CH₃ torsion in 1,1-dibromopropene: the A–E splitting

The CH₃ group of 1,1-dibromopropene (SMILES CC=C(Br)Br) turns about its C–C bond. In cm⁻¹, on 2π-periodic functions,

H = −5.35 d²/dφ² + V, V = 125(1 − cos 3φ)/2 + 11(1 − cos 6φ)/2.

V was fitted to MP2/def2-TZVP energies along a relaxed scan, and F = 5.35 comes from the reduced moment of inertia; the rounded numbers define H.

H mixes the waves exp(imφ) only within a class of m modulo 3. Let E_A and E_E be the lowest levels for m ≡ 0 and m ≡ 1, and bound δ = E_E − E_A. All claims are about this model, not about experiment.

Bounds, including derived ones, are rounded outwards (lower ones down, upper ones up). Widths, ratios and the difference of two Ritz values come from the printed numbers.

With c = cos 3φ, V = 73.5 − 62.5c − 11c² ≥ 0. The positive function exp(bc) has local energy Hψ/ψ = V + 48.15(bc − b²(1 − c²)). At b = 0.77 that is 44.95186 − 25.4245c + 17.54813c², least at c = 0.724, so by Barta's inequality both levels are at least 35.74.

In plane waves the diagonal is 5.35m² + 68, and m is coupled to m ± 3 by −31.25 and to m ± 6 by −2.75. For E_E keep the 3 waves m = −2, 1, 4, whose diagonal entries are 89.4, 73.35, 153.6. The lowest eigenvector of this block is about (0.549, 0.801, 0.239), and gives E_E ≤ 42.61.

Since V ≥ 0 and E_E ≤ 42.7, on the omitted waves H − E_E is at least the diagonal matrix 5.35m² − 42.7, which is 91.05 at m = −5, 219.45 at m = 7, 299.7 at m = −8 and 492.3 at m = 10, and larger beyond. Eliminating them (a Schur complement) therefore takes at most Σₘ H_am H_mb/(5.35m² − 42.7) from the block, as a matrix in a and b. The corners lose 31.25²/91.05 + 2.75²/299.7 = 10.751 at m = −2 and 31.25²/219.45 + 2.75²/492.3 = 4.4654 at m = 4; the off-diagonal entries beside them lose 0.944 and 0.392, and the diagonal loses 0.118 at m = 1. With 37.67 subtracted from its diagonal, the lowered block has the positive pivots 40.98, 10.27, 0.032. So E_E ≥ 37.67.

Keeping more waves of least |m| in each class gives:

waves | E_A | E_E | δ | width/final δ | time
1 | ≤ 68.0 | ≤ 73.4 | no bound | – | 2 ms
3 | [38.37, 41.02] | [37.67, 42.61] | [−3.4, 4.3] | 13 | 10 ms
5 | [39.184, 39.233] | [39.74, 39.86] | [0.50, 0.68] | 0.31 | 20 ms
7 | [39.19133, 39.19176] | [39.7627, 39.7640] | [0.5709, 0.5727] | 0.0031 | 30 ms
9 | [39.1913722, 39.1913742] | [39.7628624, 39.7628690] | [0.5714882, 0.5714968] | 1.5×10⁻⁵ | 60 ms

With 1 wave the omitted floor, 48.15 at |m| = 3, is not above the rounded upper bound 68, so E_A has no Schur bound. Barta's bound misses E_A by 3.5, or 6.1 times δ, and the Schur bound overtakes it with 3 waves. The two levels' brackets separate with 5 waves. The difference of two Ritz values is no bound: with 3 waves it is 1.6. For 1,1-dibromopropene the splitting is 17.132 to 17.134 GHz, 0.107 of the free rotor's value 5.35 cm⁻¹.

Changing one thing at a time:

change | waves | E_A | δ | lower end/0.5714882
CD₃ (F = 2.71) | 11 | [29.302, 29.303] | [0.03377, 0.03378] | 0.0591
CT₃ (F = 1.83) | 13 | [24.509, 24.510] | [0.003993, 0.003994] | 0.00699
cos 6φ term dropped | 9 | [35.040, 35.041] | [0.627580, 0.627582] | 1.10
coefficient 125 lowered to 110 | 9 | [36.759, 36.760] | [0.7627, 0.7629] | 1.33
coefficient 125 raised to 140 | 9 | [41.453, 41.454] | [0.4321, 0.4322] | 0.756

Without the term in cos 6φ H is Mathieu's operator with q = 125/48.15 ≈ 2.59605. The deep-well formula 288.9·√(2/π)·q^(3/4)·exp(−4√q) gives 0.7489, which is 1.19 times the certified 0.627580.

Gaps and ratios use the printed bounds unless stated. Intermediate decimals and uncertified values are each rounded from full precision. The final splitting is the row with 9 waves.